Bounds on ground-state correlations in the spinless t–V model on a chain with 7-rings and five sites per cell at n = 1/5

Spinless fermions move on an infinite one-dimensional lattice with sites A, B, C, D and E in each cell. Each cell's bonds, with the far end's cell offset in brackets, are of four types:
  α: A–D, C–D(1)
  β: A–E, C–E
  γ: B–E
  δ: A–C(1)
Coordination numbers are 3 for A, C and E, 1 for B, and 2 for D.

  H = Σ_bonds [−t T_ij + V n_i n_j],

with T_ij = c†_i c_j + h.c. and n_i = c†_i c_i. Here t = 1 and V = 6. There are n = 1/5 fermions per site, or 1 per cell, and e is the ground-state energy per site. What can be proved about ⟨n(A0) n(E0)⟩ and ⟨n(E0)⟩ and about other local means, in any ground state averaged over the translations and point symmetries of H? Sites are named by position, so B1 is site B of cell 1.

Bounds and proved ranges are rounded outwards (lower ends down, upper ends up). Percentages and ratios come from the printed numbers.

The state's expectation values (moments) have the given density, and obey four more kinds of constraint. Minimizing and maximizing a mean over all symmetric moments that do so is a semidefinite program, whose dual certifies the range.

Positivity: ⟨O†O⟩ ≥ 0 for every O on one bond, and for all linear combinations of the following. Operators are taken from windows: those of radius 0 to 3, counted in bonds, around the sites A0 E0 hold 2, 6, 11 and 17 sites. The largest supplies c_i. That of radius 2 supplies n_i; c†_i c_j; c_i c_j; ñ_i c_j. Here a pair i, j is a bond; ñ_i = n_i − ½. Adjoints are included. Positivity is also imposed for all O on the sites A0 B0 D0 E0 C1 and A0 C0 E0 A1 D1. These involve 550 moments and give e ≥ −0.4161.

Energy: a ground state lies below every trial state. Uncorrelated sites, filled at random, have energy 0.288. A Hartree–Fock state (densities that differ by up to 0.32 on equivalent sites) gives e ≤ −0.3601. Matrix-product states of bond dimension 16 and 40 give e ≤ −0.3773 and −0.3777. So the moments' energy is held below −0.3777.

Stationarity: ⟨[H, O]⟩ = 0 for every number-conserving O. A search among O of low degree gave 29 independent equations with no new moments, raising the bound to −0.4151. Examples follow.
O = c†_i c_j − h.c., with i = E0, j = A0, gives after merging equivalent terms
  −2⟨n(A0)⟩ + 2⟨n(E0)⟩ − ⟨T(A0,B0)⟩ − ⟨T(A0,C0)⟩ + ⟨T(D0,E0)⟩ + ⟨T(E0,C1)⟩ + 6⟨n(B0) T(A0,E0)⟩ + 6⟨n(A0) T(C0,E0)⟩ − 6⟨n(D0) T(A0,E0)⟩ − 6⟨n(C1) T(A0,E0)⟩ = 0.
From the best trial state's unrounded means these terms are about −0.46, 0.60, −0.23, −0.16, 0.18, 0.14, 0.01, 0.11, −0.05 and −0.14, which cancel to two decimals. Without stationarity, the moments found at the lowest and highest ⟨n(A0) n(E0)⟩ make it −0.12 and 0.44.
O = c†_i c_j − h.c., with i = E0, j = B0, gives after merging equivalent terms
  −2⟨n(B0)⟩ + 2⟨n(E0)⟩ − 2⟨T(A0,B0)⟩ + 12⟨n(A0) T(B0,E0)⟩ = 0.
From the best trial state's unrounded means these terms are about −0.22, 0.60, −0.47 and 0.09, which cancel to two decimals. Without stationarity, the moments found at the lowest and highest ⟨n(A0) n(E0)⟩ make it −0.03 and 0.20.
O = c†_i c_j − h.c., with i = D1, j = A1, gives after merging equivalent terms
  −2⟨n(A1)⟩ + 2⟨n(D1)⟩ + ⟨T(D1,E1)⟩ + ⟨T(D1,C2)⟩ − ⟨T(C0,A1)⟩ − 6⟨n(E1) T(A1,D1)⟩ − 6⟨n(C2) T(A1,D1)⟩ + 6⟨n(C0) T(A1,D1)⟩ = 0.
From the best trial state's unrounded means these terms are about −0.46, 0.27, 0.18, 0.14, −0.09, −0.06, −0.06 and 0.08, which cancel to two decimals. Without stationarity, the moments found at the lowest and highest ⟨n(A0) n(E0)⟩ make it 0.08 and −0.15.

Stability: the state is a ground state of H − μN for some chemical potential μ, so ⟨O†[H − μN, O]⟩ ≥ 0. This is imposed for linear combinations of one-site operators from the window of radius 2. Since μ is unknown, they have to conserve N. For Hermitian O it is the sum rule ⟨[O, [H, O]]⟩ ≥ 0:
  O = n(A0) gives ⟨T(A0,D0)⟩ + ⟨T(A0,E0)⟩ + ⟨T(A0,C1)⟩ ≥ 0.

The table has the proved ranges as constraints are added, and then as some are weakened again.
constraints | ⟨n(A0) n(E0)⟩ | ⟨n(E0)⟩ | seconds
single bonds and energy | 0.0000 to 0.0470 | 0.000 to 0.716 | <0.1
positivity and energy | 0.0000 to 0.0192 | 0.049 to 0.550 | 1
+ stationarity | 0.0000 to 0.0152 | 0.082 to 0.459 | 1
+ stability | 0.0000 to 0.0152 | 0.082 to 0.459 | 1
all four, with the mean-field ceiling −0.3601 | 0.0000 to 0.0209 | 0.052 to 0.493 | 1
no energy ceiling | 0.0000 to 0.3072 | 0.000 to 0.689 | 1
no energy ceiling and no stability | 0.0000 to 0.3240 | 0.000 to 0.691 | 1
For ⟨n(A0) n(E0)⟩, stationarity narrows the range by 21%. With no ceiling it is 20 times as wide, and there stability cuts 5.2% of the range. For ⟨n(E0)⟩, stationarity narrows the range by 25%. With no ceiling it is 1.8 times as wide.

With all constraints, the proved ranges are these, beside uncertified values.
mean | bonds apart | proved range | best trial state | mean field
⟨n(E0)⟩ | 0 | 0.082 to 0.459 | 0.299 | 0.357
⟨n(B0)⟩ | 0 | 0.014 to 0.222 | 0.112 | 0.131
⟨n(A0)⟩ | 0 | 0.152 to 0.357 | 0.228 | 0.197
⟨n(D0)⟩ | 0 | 0.024 to 0.359 | 0.134 | 0.118
⟨T(A0,E0)⟩ | 1 | 0.179 to 0.538 | 0.400 | 0.434
⟨T(A0,D0)⟩ | 1 | 0.086 to 0.527 | 0.258 | 0.228
⟨T(B0,E0)⟩ | 1 | 0.038 to 0.569 | 0.356 | 0.431
⟨T(A0,C1)⟩ | 1 | 0.036 to 0.661 | 0.291 | 0.167
⟨T(A0,B0)⟩ | 2 | 0.013 to 0.315 | 0.233 | 0.259
⟨n(A0) n(E0)⟩ | 1 | 0.0000 to 0.0152 | 0.0030 | 0.0041
⟨n(A0) n(C1)⟩ | 1 | 0.000 to 0.025 | 0.003 | 0.007
⟨n(B0) n(E0)⟩ | 1 | 0.000 to 0.023 | 0.0001 | 0.0002
⟨n(A0) n(D0)⟩ | 1 | 0.000 to 0.014 | 0.001 | 0.002
⟨n(C0) n(A1)⟩ | 2 | 0.000 to 0.179 | 0.034 | 0.013
⟨n(D0) n(E0)⟩ | 2 | 0.000 to 0.111 | 0.022 | 0.021
⟨n(A0) n(E1)⟩ | 2 | 0.000 to 0.138 | 0.061 | 0.067

The ranges exclude none of the mean-field values. The energy itself is known to 5.6% of the 0.6657 gained over the uncorrelated sites: −0.4151 ≤ e ≤ −0.3777.